Lehmann's bounds on two ¹Σ⁺ levels of FC¹³⁺ at R = 0.4 bohr

Two electrons move in the continuum around fixed nuclei: F and C are a distance R apart, where R = 0.4. In atomic units Ĥ = h₁ + h₂ + 1/r₁₂, with h = −∇²/2 − 9/r_F − 6/r_C. Energies omit the nuclear repulsion, 54/0.4 = 135. The point group is C∞v, of whose rotations about the z axis only multiples of 45° are used to sort the states. In the sector ¹Σ⁺ (totally symmetric), the levels are E₀ ≤ E₁ ≤ …, with each multiplet counted once. Enclose the lowest few together.

Energy bounds are rounded outwards (lower ones and ρ down, upper ones up), and certified gaps are rounded up. The height above E₀ and its percentage come from the printed bounds.

The states of h below −8.8 are counted by the eigenvalues above 1 of its Birman–Schwinger kernel. Expanding that in 1300 Sturmians, with a bound on the rest, shows that eigenvalue number 15 is at most 0.951, so there are only 14: 6×σ + 3×π + δ. Gaussian orbitals |i⟩ approximate those, and 3×σ + 2×π more allow for correlation. Bounds on their residuals prove h ≥ Σ eᵢ|i⟩⟨i| − 8.8(1 − P), where P projects on all 21. These are the main ones used below, with their radius about the centre of charge, their mean inverse distance from each kind of centre (which shows where they sit) and their e:

orbital | √⟨r²⟩ | ⟨1/r_F⟩ | ⟨1/r_C⟩ | e
1σ | 0.235 | 8.60 | 2.92 | −56.308
2σ | 0.335 | 3.39 | 6.31 | −36.463
3σ | 0.646 | 2.49 | 1.63 | −18.646
4σ | 0.63 | 2.18 | 2.27 | −14.416
5σ | 0.83 | 1.57 | 1.99 | −13.863
6σ | 1.3 | 1.23 | 0.95 | −9.377

Without repulsion a configuration has its bare energy, the sum of its e. A state with an electron outside P is only known to lie above −56.308 − 8.8 = −65.108, a ceiling on every bound from these orbitals. Bazley's projection restores part of the repulsion: by Cauchy–Schwarz, 1/r₁₂ is at least the operator that is (Q r₁₂ Q)⁻¹ on a set Q of configurations and 0 elsewhere, so that replacement lowers every level.

Alone in Q, a configuration is lifted by 1/⟨r₁₂⟩, which is less than its true ⟨1/r₁₂⟩, while the others stay at their bare energies. The lowest few are:

sector | configuration | bare | ⟨r₁₂⟩ | bare + 1/⟨r₁₂⟩ | ⟨1/r₁₂⟩
¹Σ⁺ | (1σ)² | −56.308 − 56.308 = −112.616 | 0.2569 | −108.72 | 5.35
¹Σ⁺ | 1σ 2σ | −56.308 − 36.463 = −92.771 | 0.3864 | −90.18 | 3.58
¹Σ⁺ | 1σ 3σ | −56.308 − 18.646 = −74.954 | 0.5904 | −73.26 | 2.36
¹Σ⁺ | (2σ)² | −36.463 − 36.463 = −72.926 | 0.3600 | −70.15 | 3.92
¹Σ⁺ | 1σ 4σ | −56.308 − 14.416 = −70.724 | 0.6194 | −69.11 | 2.18
¹Σ⁺ | 1σ 5σ | −56.308 − 13.863 = −70.171 | 0.8437 | −68.99 | 1.54
¹Σ⁺ | 1σ 6σ | −56.308 − 9.377 = −65.685 | 1.173 | −64.83 | 1.19

That projection supplies a ρ ≤ Eₙ. Take the lowest n Ritz functions ψ of K correlated Gaussians, with upper bounds λ and residuals r = (Ĥ − λ)ψ. If their matrix of (Ĥ − x)(Ĥ − ρ) has k negative eigenvalues, then at least k levels lie between x and ρ, so Eₙ₋ₖ > x. That is Lehmann's bound. Even with half its kinetic energy, h is certified to stay above −101. So with T the electrons' kinetic energy and any s > 0, Ĥ + c ≥ (T + s)/2 for c = 202 + s/2. Dividing the product by Ĥ + c gives a weighted bound, in which (ρ + c)μ takes the place of ‖r‖² when x is near λ, for a certified μ ≥ 2⟨r|(T + s)⁻¹|r⟩. For comparison, "one by one" estimates the gap from applying that to single functions from the top down, each taking as its ρ the better of the result for the level above and Bazley's bound on it.

¹Σ⁺ has 9·10/2 (σ⊗σ) + 5·6/2 (π⊗π) + 1·2/2 (δ⊗δ) = 61 configurations. With Q made from the lowest orbitals:

orbitals | size of Q | E₀ ≥ | E₁ ≥ | E₂ ≥
1 | 1 | −108.724 | −92.771 | −74.954
2 | 3 | −108.550 | −90.004 | −74.954
4 | 4 | −108.531 | −90.001 | −74.954
5 | 7 | −108.443 | −89.988 | −73.186
7 | 16 | −108.410 | −89.884 | −73.161
14 | 28 | −108.378 | −89.874 | −73.080
17 | 39 | −108.318 | −89.758 | −73.065
21 | 61 | −107.926 | −89.512 | −72.822

Take n = 2, ρ = −72.83, s = 50 and c = 227. In brackets is each Ritz value's gap to its weighted lower bound, with both rounded outwards:

K | λ₀ | λ₁ | seconds
8 | −106.820 (5.429) | −88.292 (14.644) | 0.3
16 | −107.332 (1.174) | −89.018 (4.249) | 0.6
32 | −107.422 (0.210) | −89.203 (0.720) | 1.4
64 | −107.439 (0.020) | −89.233 (0.074) | 3.6
128 | −107.4412 (0.0017) | −89.2364 (0.0060) | 9.6
256 | −107.44136 (0.00017) | −89.23668 (0.00066) | 37

At K = 256, the certified gaps compare with the estimates from the matrix's diagonal alone:

level | ‖r‖²/(ρ − λ) | unweighted gap | μ(ρ + c)/(ρ − λ) | weighted gap | one by one
E₀ | 37.1/34.61136 ≈ 1.1 | 1.1 | 3.64×10⁻⁵·154.17/34.61136 ≈ 0.00016 | 0.00017 | 0.00028
E₁ | 35.9/16.40668 ≈ 2.2 | 2.2 | 6.86×10⁻⁵·154.17/16.40668 ≈ 0.00064 | 0.00066 | 0.00064

level | leading configurations (uncertified) | best enclosure | height above E₀
E₀ | (1σ)² over 99% | [−107.44153, −107.44136] | —
E₁ | 1σ 2σ 99% | [−89.23734, −89.23668] | [18.20402, 18.20485] (±0.0023%)